Ising model on the stacked kagome lattice, with J₁, J₁′, W and h

The infinite stacked kagome lattice consists of the integer points (x, y, z) with x and y not both even, with metric R² = x² + xy + y² + z². Each site has a spin σ = ±1, and H = Σ J σᵢσⱼ + Σ W σᵢσⱼσₖ − Σ h σᵢ, counting each pair once, with couplings labelled by symmetry class. W acts on every image of the right triangle (1,0,0), (0,1,0), (1,0,1) (8 per site).

class | R² | example | pairs per site
1 | 1 | (1,0,0) to (0,1,0), Δz = 0 | 2
1′ | 1 | (1,0,0) to (1,0,1), Δz = ±1 | 1

Bound the ground-state energy per site, E₀, for (J₁, J₁′, W, h) = (6, 1, −1, 1), (8, 1, 1, 44) and (−12, 11, 2, 5).

With spatial averages M = ⟨σ⟩, C = ⟨σᵢσⱼ⟩ and T = ⟨σᵢσⱼσₖ⟩, the energy per site is E = 2J₁C₁ + J₁′C₁′ + 8WT − hM. An inequality that holds in every state of a small cluster can be averaged over all the cluster's symmetry images. That makes it a linear constraint on these moments in any configuration, periodic or not. Below, a, b, c, … are the values on a cluster's sites, in order, and brackets give the classes of their pairs. Each step adds a constraint that the last optimum violates, and minimizes E again. The steps were picked from a wider search, with the final certificate known.

For (6, 1, −1, 1), E = −M + 12C₁ + C₁′ − 8T. Term by term, E ≥ −22 at the moments (M, C₁, C₁′, T) = (1, −1, −1, 1).
On the pair a (1,0,0), b (1,0,1) [in class 1′], L₁ = ⟨(1−a)(1−b)⟩ = 1 − 2M + C₁′ ≥ 0. It was −2 at the last optimum; now linear programming gives E ≥ −21 at (0, −1, −1, 1).
On the equilateral triangle a (1,0,0), b (0,1,0), c (1,1,0) [all pairs in class 1], ⟨(a+b+c)²⟩ = 3 + 6C₁ ≥ 1, as the sum is odd, so L₂ = 1 + 3C₁ ≥ 0. It was −2; now E ≥ −13 at (0, −1/3, −1, 1).
On (1,0,0), (0,1,0), (1,0,1) [ac in class 1′; abc in T], ⟨(1−a)(1−b)(1−c) + (1+a)(1−b)(1+c)⟩ = 2 − 2M + 2C₁′ − 2T, so L₃ = 1 − M + C₁′ − T ≥ 0. It was −1; now E ≥ −12 at (1, −1/3, 1, 1).
On (1,0,0), (0,1,0) [in class 1], L₄ = ⟨(1−a)(1−b)⟩ = 1 − 2M + C₁ ≥ 0. It was −4/3, but (1/3, −1/3, 1/3, 1) still reaches −12.
On the square a (1,0,0), b (0,1,0), c (1,0,1), d (0,1,1), add these lines, whose means follow the arrows:
  ab + cd → 2C₁
  −(abc + abd + acd + bcd) → −4T
Over 2⁴ states the least sum is −2, so L₅ = 1 + C₁ − 2T ≥ 0. It was −4/3; now E ≥ −22/3 at (1/3, −1/3, −1/3, 1/3).
On a (1,0,0), b (0,1,0), c (1,1,0), d (1,0,1), e (0,1,1), add:
  −(a + b) − 2(c + d + e) → −8M
  6ab + 3(ac + bc) → 12C₁
  2(ad + be) → 4C₁′
  ae + bd − (cd + ce) → 0, in a further class 2, with R² = 2
  −(acd + bce) − 3(abd + abe) − 4(ade + bde) → −16T
Over 2⁵ states the least sum is −8, so L₆ = 2 − 2M + 3C₁ + C₁′ − 4T ≥ 0. It was −4/3; now E ≥ −7 at (−2/3, −1/3, −1, 1/3).
On the sites of L₁, L₇ = ⟨(1+a)(1+b)⟩ = 1 + 2M + C₁′ ≥ 0. It was −4/3; now E ≥ −20/3 at (−1/3, −1/3, −1/3, 1/3).
The certificate is E + 20/3 = (29/12)L₂ + (5/2)L₅ + (3/4)L₆ + (1/4)L₇, in which no term is negative. From above, a search of periodic cells suggests σ = +1 only at (0,1,0), (1,0,1), with periods (2,0,0), (0,2,0), (0,0,2) (6-site cell). Per cell 8 of 12 and 4 of 6 pairs are antiparallel, which matches the optimum, so E₀ = −20/3.
Relative to the ordering energy (a uniformly random configuration’s energy minus this one’s), 20/3, the gap went 230%, 215%, 95%, 80%, 80%, 10%, 5.0%, 0, and dropping one constraint reopens it to 73% (L₂), 50% (L₅), 10% (L₆) or 5.0% (L₇). For general couplings the multipliers are (8J₁ − 2J₁′ + 16W − h)/12 on L₂, (−2J₁′ − 8W − h)/2 on L₅, (2J₁′ + h)/4 on L₆ and (2J₁′ − h)/4 on L₇. Varying h alone, the proof holds for −2 ≤ h ≤ 2. Above 2 the structure is beaten by σ = −1 only where y ≡ 0 mod 2 (3-site cell), with moments (1/3, −1/3, 1, 1/3).

For (8, 1, 1, 44), E = −44M + 16C₁ + C₁′ + 8T. With L₁ to L₇, E ≥ −35 at (1, 1, 1, −1).
On the sites of L₃, ⟨(1−a)(1−b)(1+c) + (1+a)(1−b)(1−c)⟩ = 2 − 2M − 2C₁′ + 2T, so L₈ = 1 − M − C₁′ + T ≥ 0. It was −2; now E ≥ −85/3 at (1/3, −1/3, −1/3, −1).
On the sites of L₅, add:
  ac + bd → 2C₁′
  abc + abd + acd + bcd → 4T
Over 2⁴ states the least sum is −2, so L₉ = 1 + C₁′ + 2T ≥ 0. It was −4/3; now E ≥ −26 at (1/2, 0, 0, −1/2).
On the sites of L₆, add:
  −(a + b + d + e) → −4M
  2(acd + bce) + abd + abe + ade + bde → 8T
Over 2⁵ states the least sum is −4, so L₁₀ = 1 − M + 2T ≥ 0. It was −1/2; now E ≥ −123/5 at (3/5, 1/5, 1/5, −1/5).
On a (1,0,0), b (0,1,0), c (1,1,0), d (1,0,1), e (0,1,1), f (1,1,1), add:
  −4(a + b + c + d + e + f) → −24M
  −2(ad + be + cf) → −6C₁′
  3(abd + abe + acd + acf + ade + adf + bce + bcf + bde + bef + cdf + cef) → 36T
Over 2⁶ states the least sum is −18, so L₁₁ = 3 − 4M − C₁′ + 6T ≥ 0. It was −4/5; now E ≥ −71/3 at (2/3, 1/3, 1/3, 0).
The certificate is E + 71/3 = (19/6)L₁ + 16L₄ + L₈ + (7/6)L₁₁. Take σ = −1 only at (1,0,0), with periods (2,0,0), (0,2,0), (0,0,2) (6-site cell). Per cell 4 of 12 and 2 of 6 pairs are antiparallel, which matches the optimum, so E₀ = −71/3.
Relative to the ordering energy, 71/3, the gap went 48%, 20%, 9.9%, 3.9%, 0, and dropping one constraint reopens it to 11% (L₁), 45% (L₄), 2.8% (L₈) or 3.9% (L₁₁). The simpler choice of σ = +1 everywhere has moments (1, 1, 1, 1), so the certificate's nonzero term is L₁₁ = 4, and it lies (7/6)·4 = 14/3 above the lower bound.

For (−12, 11, 2, 5), E = −5M − 24C₁ + 11C₁′ + 16T. With L₁ to L₁₁, E ≥ −35 at (0, 1, −1, 0).
The certificate is E + 35 = (5/2)L₁ + 8L₉ + 24(1 − C₁) + (1/2)(1 + C₁′). Take σ = −1 only where z ≡ 0 mod 2 (6-site cell). Per cell 0 of 12 and 6 of 6 pairs are antiparallel, which matches the optimum, so E₀ = −35.
Relative to the ordering energy, 35, dropping one constraint reopens the gap to 5.1% (L₁) or 23% (L₉). As M = −(1/2)L₁ + (1/2)(1 + C₁′), any configuration within ε of E₀ has −(1/5)ε ≤ M ≤ ε.

The searches whose results were kept took 1 s.